A correlation in the hard-core lattice gas on the bilayer kagome lattice with two types of bond

The infinite bilayer kagome lattice has sites A to F in each cell (x,y). With a bare letter meaning cell 0, the bonds of type 1 are the translates of A–C, A–C(−1,0), A–E, A–E(0,−1), B–D, B–D(−1,0), B–F, B–F(0,−1), C–E, C–E(1,−1), D–F and D–F(1,−1); those of type 2 are the translates of A–B, C–D and E–F. Each site holds n = 0 or 1 particles. The Boltzmann weight has a factor (1 − nᵢnⱼ) for each bond of type 1, (4/3)^(nᵢnⱼ) for each bond of type 2 and (2/3)^nᵢ for each site. Bound ⟨nᵢnⱼ⟩ on sites C and D, averaged over the lattice's symmetries, in any periodic Gibbs state.

Bounds are rounded outwards (lower ones down, upper ones up), and the gaps between them come from the printed numbers.

Averaging over lattice symmetries keeps a state Gibbs. In a Gibbs state any finite set of free sites has Boltzmann probabilities given its boundary (the Dobrushin–Lanford–Ruelle equations), but the boundary's distribution is unknown. So any quantity's average lies between its least and greatest conditional mean, and terms that average to zero by symmetry may be added to it first. The tables give these conditional means, with one boundary state for each distinct row of means, and in each ⟨X⟩ is the wanted average. Boundary states that break an exclusion, or leave the free sites no allowed state, cannot occur and are left out.

Let site 0 = A be free, with the boundary 1 = C, 2 = C(−1,0), 3 = E, 4 = E(0,−1), 5 = B. Take X = n₀n₅, Y = (n₁ + n₂ + n₃ + n₄)/4, V = n₅ and W = n₀. By symmetry ⟨Y⟩ = ⟨V⟩ and ⟨W⟩ = ⟨Y⟩.
boundary | odds 0:1 | X | Y | V | W | X + (23/47)(Y − V) + (28/103)(W − Y)
00000 | 3:2 | 0 | 0 | 0 | 2/5 | 0.109
00001 | 9:8 | 8/17 | 0 | 1 | 8/17 | 0.1092
00010 | 1:0 | 0 | 1/4 | 0 | 0 | 0.054
00011 | 1:0 | 0 | 1/4 | 1 | 0 | −0.435
00110 | 1:0 | 0 | 1/2 | 0 | 0 | 0.109
00111 | 1:0 | 0 | 1/2 | 1 | 0 | −0.381
X is least at 00000, 00010 and three other rows, so ⟨X⟩ ≥ 0. X + (23/47)(Y − V) + (28/103)(W − Y) is greatest at 00001, so ⟨X⟩ ≤ 0.1092.

Let sites 0 = C(−1,0) and 1 = A be free, with the boundary 2 = A(−1,0), 3 = E(−1,0), 4 = E(0,−1), 5 = D(−1,0), 6 = C, 7 = E, 8 = B. Take X = (n₀n₅ + n₁n₈)/2, Y = (n₀ + n₁)/2, V = (n₅ + n₈)/2 and W = n₄. By symmetry ⟨Y⟩ = ⟨V⟩ and ⟨Y⟩ = ⟨W⟩.
boundary | odds 00:01:10 | X | Y | V | W | X + (7/16)(Y − V) − (2/21)(Y − W)
0000000 | 3:2:2 | 0 | 2/7 | 0 | 0 | 115/1176
0000001 | 9:8:6 | 4/23 | 7/23 | 1/2 | 0 | 0.059
0000010 | 3:0:2 | 0 | 1/5 | 0 | 0 | 0.068
0000011 | 3:0:2 | 0 | 1/5 | 1/2 | 0 | −0.150
0001010 | 9:0:8 | 4/17 | 4/17 | 1/2 | 0 | 0.097
0010000 | 1:0:0 | 0 | 0 | 0 | 1 | 0.095
0010001 | 1:0:0 | 0 | 0 | 1/2 | 1 | −0.124
0100010 | 1:0:0 | 0 | 0 | 0 | 0 | 0
0100011 | 1:0:0 | 0 | 0 | 1/2 | 0 | −0.219
X is least at 0000000, 0000010 and five other rows, so ⟨X⟩ ≥ 0. X + (7/16)(Y − V) − (2/21)(Y − W) is greatest at 0000000, so ⟨X⟩ ≤ 115/1176.

Using every such identity gives a linear program for the boundary states' probabilities. Each row below adds one set of free sites, which replaces any that it contains. Gaps are relative to |⟨nᵢnⱼ⟩|, which is 0.0405 at the last row's midpoint.
region added | unknowns | ⟨nᵢnⱼ⟩ ≥ | ⟨nᵢnⱼ⟩ ≤ | gap | time
each single site | 8 | 0.000 | 0.109 | 269% | <0.01 s
C(−1,0), A | 30 | 0.022 | 0.093 | 175% | 0.02 s
A, B | 47 | 0.024 | 0.088 | 158% | 0.03 s
C(−1,0), A, B | 162 | 0.027 | 0.049 | 54% | 0.07 s
E(0,−1), C(−1,0), A | 184 | 0.027 | 0.049 | 54% | 0.1 s
C(−1,0), D(−1,0), A, B | 121 | 0.027 | 0.049 | 54% | 0.04 s
E(0,−1), C(−1,0), D(−1,0), A, B | 252 | 0.027 | 0.046 | 47% | 0.1 s
E(0,−1), F(0,−1), C(−1,0), D(−1,0), A, B | 74 | 0.027 | 0.046 | 47% | 0.03 s
C(0,−1), D(0,−1), E(0,−1), F(0,−1), A(1,−1), A, B, C | 1,550 | 0.0373 | 0.0437 | 16% | 47 s

In row 8, the range is [0.000, 0.069] from one region and its own symmetries alone, [0.017, 0.069] with identities between single sites and [0.027, 0.047] with those between pairs. With the weight (4/3)^(nᵢnⱼ) changed to w^(nᵢnⱼ), row 8 gives [0.023, 0.038] at w = 11/10, [0.024, 0.042] at w = 6/5, [0.032, 0.056] at w = 5/3 and [0.045, 0.079] at w = 5/2.